Spin conditions in density-matrix bounds: TiCH, (7e, 9o)

The model geometry is linear, with these bond lengths in Å: Ti–C 1.68; C–H 1.11. H is the Coulomb Hamiltonian of 7 electrons in the 9 natural orbitals of a ²A₁ CASSCF/cc-pVDZ solution, with 11 inner orbitals (7 a₁, 2 b₁, 2 b₂) kept full. This finite model is defined by its integrals in double precision, and its lower bounds say nothing about the continuum.

Orbitals (C2v labels; main atomic weights; outer means beyond the valence shells):
1 (a₁): σ(Ti–C); C 2s 38%, C 2p 31%
2 (b₁), 3 (b₂): π(Ti–C); C 2p 51%, Ti 3d 48%
4 (a₁): Ti 4sσ
5 (b₁), 6 (b₂): π*(Ti–C); Ti 3d 50%, C 2p 48%
7 (a₁): σ*(Ti–C); Ti 3d 55%, C 2s 19%, non-valence 11%
8 (a₁), 9 (a₂): outer C dδ

The determinant Φ with occupations |222100000⟩ and unpaired spins up lies at −886.6621 hartree. E is H's lowest doublet eigenvalue, in millihartree (mEh) from there, and −E will be called the correlation energy. How much does each way of imposing the spin tighten the lower bound, and can the bounds order the doublet and the quartet of this H?

Energy bounds are rounded outwards (lower ones down, upper ones up). The gaps and percentages that follow come from the printed numbers.

⟨H⟩ is linear in the one- and two-electron density matrices (the moments), so its minimum under conditions that every state obeys is a lower bound, here certified in interval arithmetic. The minimizing moments are called the optimum. With annihilators a, occupations n = a†a and their total N, ⟨B†B⟩ ≥ 0 for any linear combination B of monomials aa (D), a†a† (Q) or a†a (G). For aaa (T1) or a†aa (T2), the three-electron terms cancel in ⟨B†B + BB†⟩ ≥ 0. T2′ is ⟨B†B + CC†⟩ ≥ 0, where C is of type a†aa and B adds single annihilators to it.

Full CI (1,536 ²A₁ functions) gives a state Ψ with the leading weights |222100000⟩ 0.864, |211111000⟩ 0.029, |202120000⟩ 0.026, |220102000⟩ 0.026, |112110100⟩ 0.014, |121101100⟩ 0.014 and occupations 1.949, 1.881, 1.881, 0.998, 0.117, 0.117, 0.048, 0.005, 0.005. Ψ proves E ≤ −181.86 and is numerically exact, so a lower bound's gap to that is its own slack. The lowest quartet (⁴A₁, led by |212110000⟩ 0.451, |221101000⟩ 0.451) is at most −34.23 and the lowest sextet (⁶A₁, led by |211111000⟩ 0.949, |111111100⟩ 0.021) is at most 123.0.

With only ⟨X(N − 7)⟩ = 0, for X = 1 or a†a, every spin is admitted. ⟨X(S_z − 1/2)⟩ = 0 admits every S ≥ 1/2. ⟨S²⟩ = 3/4 can also be put on spin-averaged moments. One can also fix ⟨S²⟩ together with any S_z of the doublet. In the top component, S_z = 1/2, which is Ψ's and has 4 ↑ and 3 ↓ electrons, ⟨S₋S₊⟩ = 3/4 − 1/2×3/2 = 0, so ⟨XS₊⟩ = 0 as well.

Lower bounds on E, with gaps over the correlation energy (– was not run):
imposed | moments | DQG | DQG+T1 | DQG+T1+T2′ | seconds | ⟨S²⟩ at DQG
no spin | 498 | −199.93 (9.9%) | −196.57 (8.1%) | −184.57 (1.5%) | 0.1/0.4/3.1 | 0.82
S², averaged | 498 | −199.86 (9.9%) | −196.29 (7.9%) | −184.57 (1.5%) | 0.2/0.4/3.0 | 0.75
S_z = 1/2 alone | 1,279 | −197.56 (8.6%) | −194.68 (7.0%) | – | 1.1/2.3 | 0.76
S², S_z = 1/2, S₊ | 1,279 | −197.20 (8.4%) | −194.49 (6.9%) | −184.27 (1.3%) | 1.2/2.3/19 | 0.75

The top component closes 15% of the averaged DQG gap.

With S_z = 1/2 alone, the DQG optimum breaks ⟨XS₊⟩ = 0 for X = a†₁↓a₁↑.
term of XS₊ | Ψ | that optimum
n₁↓ − n₁↑n₁↓ | 0.019 | 0.015
a†₁↓a†₂↑a₂↓a₁↑ | −0.005 | −0.006
a†₁↓a†₃↑a₃↓a₁↑ | −0.005 | −0.006
a†₁↓a†₄↑a₄↓a₁↑ | −0.001 | −0.004
a†₁↓a†₅↑a₅↓a₁↑ | 0.002 | 0.002
a†₁↓a†₆↑a₆↓a₁↑ | 0.002 | 0.002
a†₁↓a†₇↑a₇↓a₁↑ | −0.013 | −0.013
a†₁↓a†₈↑a₈↓a₁↑ | 0.000 | 0.001
a†₁↓a†₉↑a₉↓a₁↑ | 0.000 | 0.001
sum | −0.001 (0 before rounding) | −0.008

Even in the top component, the DQG optimum violates T1, for example on orbitals 2 [π(Ti–C)] and 4 [Ti 4sσ]. For B = a₄↓a₄↑a₂↑ (braces are anticommutators), {B†, B} = n₂↑n₄↑n₄↓ + (1−n₂↑)(1−n₄↑)(1−n₄↓) = 1 − n₂↑ − n₄↑ − n₄↓ + n₂↑n₄↑ + n₂↑n₄↓ + n₄↑n₄↓ has the mean 0.0007 in Ψ, but −0.0019 in that optimum. Alone, this inequality gains next to nothing.

There too, the DQG optimum violates T2, for example on orbitals 2, 3 [π(Ti–C)], 4 [Ti 4sσ] and 5, 6 [π*(Ti–C)]. Take B₁ = a†₄↓a₃↑a₂↑ and B₂ = a†₄↓a₆↑a₅↑.
rounded mean of | Ψ | DQG
{B₁†, B₁} = n₂↑n₃↑(1−n₄↓) + (1−n₂↑)(1−n₃↑)n₄↓ = n₄↓ + n₂↑n₃↑ − n₂↑n₄↓ − n₃↑n₄↓ | 0.890 | 0.870
{B₂†, B₂} = (1−n₄↓)n₅↑n₆↑ + n₄↓(1−n₅↑)(1−n₆↑) | 0.010 | 0.001
{B₁†, B₂} = [(1−n₄↓) + n₄↓]a†₂↑a†₃↑a₆↑a₅↑ = a†₂↑a†₃↑a₆↑a₅↑ | 0.062 | 0.061
In the last column the cross term's size exceeds the Cauchy–Schwarz limit √(0.870×0.001) = 0.029. For B = B₁ − 10B₂, ⟨B†B + BB†⟩ = 0.870 + 100×0.001 − 20×0.061 = −0.250, against 0.650 in Ψ. Alone, this 2×2 block gains next to nothing.

With averaged moments, the DQG optimum violates T1, for example on orbitals 1 [σ(Ti–C)], 4 [Ti 4sσ] and 7 [σ*(Ti–C)]. For B = a₇↑a₄↑a₁↑, {B†, B} = n₁↑n₄↑n₇↑ + (1−n₁↑)(1−n₄↑)(1−n₇↑) = 1 − n₁↑ − n₄↑ − n₇↑ + n₁↑n₄↑ + n₁↑n₇↑ + n₄↑n₇↑ has the mean 0.004 in the averaged Ψ, but −0.008 in that optimum.

The quartet is bounded with averaged moments and ⟨S²⟩ = 15/4. With the top component's bounds and the two trial energies, that encloses its height above the doublet.
conditions | quartet ≥ | at least | at most
DQG | −109.3 | −109.3 − (−181.86) = 72.56 | −34.23 − (−197.20) = 162.97
DQG+T1 | −89.2 | −89.2 − (−181.86) = 92.66 | −34.23 − (−194.49) = 160.26
DQG+T1+T2′ | −80.3 | −80.3 − (−181.86) = 101.56 | −34.23 − (−184.27) = 150.04
DQG proves that the doublet is the lower of the two in these orbitals, and the last rung pins the splitting to a width of 48.48, or 33% of the trial energies' difference.